Quantum free energy of scalar vibrations on the cubic lattice with axial second neighbours at T = 1/10

The infinite cubic lattice with axial second neighbours has a site at each integer (r₁,r₂,r₃). Bonds join sites that differ by (1,0,0), (0,1,0), (0,0,1) or (2,0,0). Each site has one displacement u, with mass 1 and a pinning energy (1/2)u². Bonds have energy ½κ(u − u′)², with κ = 1 on every bond. With ħ and Boltzmann's constant 1, bound W, the excess of the quantum over the classical free energy per mode.

Bounds are rounded outwards (lower ones down, upper ones up), and the gaps between them come from the printed numbers.

W is the mean of g = T ln(sinh y/y), y = 5√x, over the eigenvalues x = ω² of D, the matrix of force constants. As a sum of T ln(1 + x/ν²) over Matsubara frequencies ν, g(x) has derivatives of alternating sign. The largest absolute row sum of D is 17, so x ≤ 17, and pinning gives x ≥ 1.

Summing the squares in a row of Dᵏ gives the diagonal of D²ᵏ.
D²: 9² + 8×1² = 89; D⁴: 89² + 4×18² + 2×17² + 2×16² + 22×2² + 6×1² = 10401; D⁶: 939² + 4×264² + 2×237² + 2×210² + 4×54² + 8×51² + 2×50² + 8×48² + 4×27² + 2×24² + 24×6² + 34×3² + 6×1² = 1422191.

For k = 0, 1, …, the moments mₖ = ⟨xᵏ⟩ begin 1, 9, 89, 939, 10401, 119729, 1422191, 17340591. The means of (17 − x)xᵏ begin 8, 64, 574, 5562, 57088, 613202. Those of (x − 1)xᵏ begin 8, 80, 850, 9462, 109328, 1302462, and with both factors 56, 510, 4988, 51526.

A Gauss, Radau or Lobatto rule replaces the spectrum by a few weighted nodes with the same moments up to order K, fixing none, one or both ends of x's range as nodes. The others are the roots of a polynomial that is orthogonal under the weight which vanishes at those ends. The rule integrates a Hermite interpolant of g, whose remainder has one sign, so rules with a node at 1 give lower bounds and the others upper bounds.
K = 1: Lobatto gives (1/2) g(1) + (1/2) g(17) ≈ 0.1349 + 0.8448, so W ≥ 0.979.
   Gauss gives g(9), so W ≤ 1.160.
K = 2: Radau gives (1/9) g(1) + (8/9) g(10) ≈ 0.030 + 1.098, so W ≥ 1.128.
   Radau gives (8/9) g(8) + (1/9) g(17) ≈ 0.960 + 0.188, so W ≤ 1.148.
K = 3: Lobatto gives (31/454) g(1) + 0.87516 g(255/28) + (25/442) g(17) ≈ 0.01842 + 1.02235 + 0.09557, so W ≥ 1.1363.
   Gauss, from the roots of 4x² − 69x + 265, gives 0.43428 g((69 − √521)/8) + 0.56572 g((69 + √521)/8) ≈ 0.38361 + 0.75902, so W ≤ 1.1427.
K = 4: Radau, from the roots of 100x² − 1924x + 8615, gives (199/6791) g(1) + 0.5580 g(7.091) + 0.4127 g(12.15) ≈ 0.0079 + 0.5598 + 0.5727, so W ≥ 1.1404.
   Radau, from the roots of 124x² − 1940x + 6623, gives 0.31299476 g(5.03305) + 0.66601146 g(10.61211) + (199/9479) g(17) ≈ 0.253733 + 0.852797 + 0.035472, so W ≤ 1.1421.
K = 5: Lobatto, from the roots of 4807x² − 85394x + 349529, gives 0.02097 g(1) + 0.44509 g(6.3959) + 0.522910 g(11.3686) + 0.011031 g(17) ≈ 0.005656 + 0.419036 + 0.697597 + 0.018638, so W ≥ 1.14092.
   Gauss, from the roots of 199x³ − 5041x² + 38451x − 84271, gives 0.1499398 g(3.803395) + 0.594353 g(8.63671) + 0.2557076 g(12.89155) ≈ 0.101668 + 0.672424 + 0.367491, so W ≤ 1.14159.
K = 6: Radau, from the roots of 25331x³ − 707129x² + 6153795x − 16365734, gives 0.011957 g(1) + 0.24704 g(5.1149) + 0.559640 g(9.48841) + 0.1813642 g(13.31223) ≈ 0.003225 + 0.202311 + 0.670114 + 0.265627, so W ≥ 1.14127.
   Radau, from the roots of 15039x³ − 353909x² + 2482591x − 4923622, gives 0.1096226 g(3.3717) + 0.5318865 g(7.955245) + 0.3536056 g(12.20584) + 0.004885269 g(17) ≈ 0.068742 + 0.572471 + 0.492038 + 0.008254, so W ≤ 1.14151.

Gaps are relative to the last row's midpoint, W ≈ 1.14, and some odd K are skipped.
K | W ≥ | W ≤ | gap/W
6 | 1.14127 | 1.14151 | 0.021%
7 | 1.14133 | 1.14145 | 0.011%
8 | 1.141389 | 1.141430 | 0.0036%
10 | 1.1414082 | 1.1414166 | 0.00074%
12 | 1.1414119 | 1.1414138 | 0.00017%
13 | 1.14141232 | 1.14141326 | 8.2×10⁻⁵%
These rules and 16 exact moments took 0.07 s. The Wigner–Kirkwood series begins 15/4 − 2225/72 + 195625/378 − 10834375/1008 ≈ −10258, with growing terms. Over a range of T, K = 8 gives:
T | W ≥ | W ≤
2/5 | 0.684366 | 0.684368
1/5 | 0.943082 | 0.943096
1/10 | 1.141389 | 1.141430
1/20 | 1.275195 | 1.275253
1/40 | 1.359426 | 1.359493

The derivatives of √x and ln x alternate too, so the K = 13 rules put the zero-point energy per mode at 1.4783588 ≤ ⟨ω⟩/2 ≤ 1.4783611. Applied to T ln(2 sinh y), which includes the classical T ln(ω/T), they give the whole free energy per mode, 1.4783588 ≤ f ≤ 1.4783611.